Boundary terms in a cluster bound for the Emery model on the CuO₃ chain

Spin-½ holes move on an infinite one-dimensional lattice with sites A, B, C and D in each cell. A is copper, and the rest oxygen. Each cell's bonds, with the far end's cell offset in brackets, are of two types:
  α (Cu–O): A–B, B–A(1)
  β (Cu–O): A–C, A–D
Coordination numbers are 4 for A, 2 for B, and 1 for C and D.

  H = Σ_bonds [−t T_ij + V n_i n_j] + Σ_sites [U d_i + ε n_i],

with T_ij = Σ_σ (c†_iσ c_jσ + h.c.), n_i = n_i↑ + n_i↓ and d_i = n_i↑ n_i↓. Here t = 1 and V = 1; U = 10, ε = 0 on A; U = 4, ε = 3 on B, C and D. There are n = 3/16 holes per site, or 3/4 per cell, and e is the ground-state energy per site.

Take the cluster A0 B0 C0 D0 A1, with sites numbered 1 to 5 in that order. Sites are named by position, so B1 is site B of cell 1. Which equalities between the means of equivalent operators raise its lower bound on e most, starting from equal weights?

Bounds are rounded outwards (lower ones down, upper ones up). Gaps and percentages come from the printed numbers.

Averaging a ground state over the lattice's symmetries keeps its energy and gives equivalent terms equal means. The equivalent sites are C ~ D. So if a cluster operator h has the same total coefficient, for each type of term, as one cell of H − μ Σ n_i, then 4e − 0.75μ = ⟨h⟩, which is at least the lowest level λ of h over all sectors of particle number and Sᶻ. Each bound has its own best μ, and a cluster's means refer to a mixture of the lowest states of h with the right density. The cluster has the bonds α 12 25, β 13 14. Equal weights give
  h = −(T_12 + T_13 + T_14 + T_25) + 5(d_1 + d_5) + 4(d_2 + d_3 + d_4) + (n_1 n_2 + n_1 n_3 + n_1 n_4 + n_2 n_5) + 3(n_2 + n_3 + n_4) − μ[(n_2 + n_3 + n_4) + 0.5(n_1 + n_5)],
and e ≥ −0.2323 at μ ≈ −0.31. The largest sector has 100 states. Some of the means that should agree are (uncertified)
  T_12 0.480, T_25 0.306;
  n_1 0.748, n_5 0.371.

Upper bounds come from trial states. Uncorrelated sites, filled at random so as to minimize just the on-site terms, have energy 0. A Hartree–Fock state (local spins up to 0.30, a net spin of 0.09 per site) gives e ≤ −0.1991. Matrix-product states of bond dimension 16 and 40 give e ≤ −0.2030 and −0.2033. A gap is the distance from a lower bound to −0.2033, relative to the energy 0.2033 gained over the uncorrelated sites.

If operators F and G are equivalent in the lattice, a multiple of F − G may be added to h, and the best one forces ⟨F⟩ = ⟨G⟩. Below, operators are averaged over the permutations generated by (3 4). We write S_i for the spin at i, X_ij = Σ_σ (c†_iσ c_jσ + h.c.) n_i,−σ and S_ij = ½ c†_i σ c_j + h.c. (σ being the Pauli matrices). For the five types of operator whose means disagree most, among simple ones on up to three orbitals, imposing just the most violated relation gives
  n_1 − n_5, with mean 0.377: e ≥ −0.2193;
  T_12 − T_25, with mean 0.174: e ≥ −0.2240;
  X_15 − X_51, with mean 0.019: e ≥ −0.2322;
  n_1 T_25 − n_5 T_12, with mean 0.018: e ≥ −0.2321;
  S_5·S_12 − S_1·S_25, with mean 0.014: e ≥ −0.2321.
Each step below makes such trials and keeps the best, reoptimizing all coefficients. An arrow is a translation, and ~ another symmetry.
step | F | G | their sites | ⟨F⟩, ⟨G⟩ before | both after | lower bound | its rise as a share of the starting gap
1 | n_1 | n_5 | A0 → A1 | 0.748, 0.371 | 0.570 | −0.2193 | 45%
2 | X_15 | X_51 | A0 A1 ~ A1 A0 | 0.047, 0.042 | 0.045 | −0.2193 | 0%
3 | n_1 T_25 | n_5 T_12 | A0 B0 A1 ~ A1 A0 B0 | 0.120, 0.117 | 0.119 | −0.2193 | 0%

Steps 2 and 3 bring in operators that h did not contain. Rounded to three decimals, the final certificate, at μ = −0.51, adds to h
  0.234(n_1 − n_5) + 0.011(X_15 − X_51) + 0.016(n_1 T_25 − n_5 T_12).
With 0, 1, 2, … holes the lowest levels are about 0.00, −0.495, −0.495, 2.30, 6.49, 11.59, 18.68, 26.88, 35.98, 47.16, 60.08. The proved minimum gives e ≥ [−0.4947 − 0.51 × 0.75]/4 = −0.2193.

Optimizing the weights of H's terms imposes 4 relations and gives −0.2193. Whole families, with P_ij = c†_i↑ c†_i↓ c_j↓ c_j↑ + h.c., Y_ij = Σ_σ (c†_iσ c_jσ + h.c.)(n_i,−σ − n_j,−σ)² and R_kij = c†_k↑ c†_k↓ (c_i↓ c_j↑ + c_j↓ c_i↑) + h.c., add next to nothing to that. The trials were of S_i·S_j, P_ij, X_ij, Y_ij, n_i d_j, d_i d_j, n_k T_ij, S_k·S_ij, R_kij, d_k T_ij, n_k S_i·S_j and d_k S_i·S_j, alone and in combination.

The gap 0.0160 of the best bound splits among the terms of H by the difference of their uncertified means:
term | coefficient per site | mean in the bound | in the best trial state | part of the gap
d_i on A | 2.5 | 0.0010 | 0.0007 | −0.0008
n_i on B | 0.75 | 0.1033 | 0.0821 | −0.0159
n_i on C and D | 1.5 | 0.0382 | 0.0368 | −0.0021
T_ij on α bonds | −0.5 | 0.4343 | 0.3653 | 0.0345
n_i n_j on α bonds | 0.5 | 0.0141 | 0.0155 | 0.0007
T_ij on β bonds | −0.5 | 0.2948 | 0.2954 | −0.0003
Three smaller terms, not listed, make up −0.0002. These approximate parts add up to 0.0159.

Result: −0.2193 ≤ e ≤ −0.2033, a gap of 7.9%. The lower bound comes from step 3, as worked above. The best mean-field energy found, −0.1991, is too high by 0.0042 to 0.0202.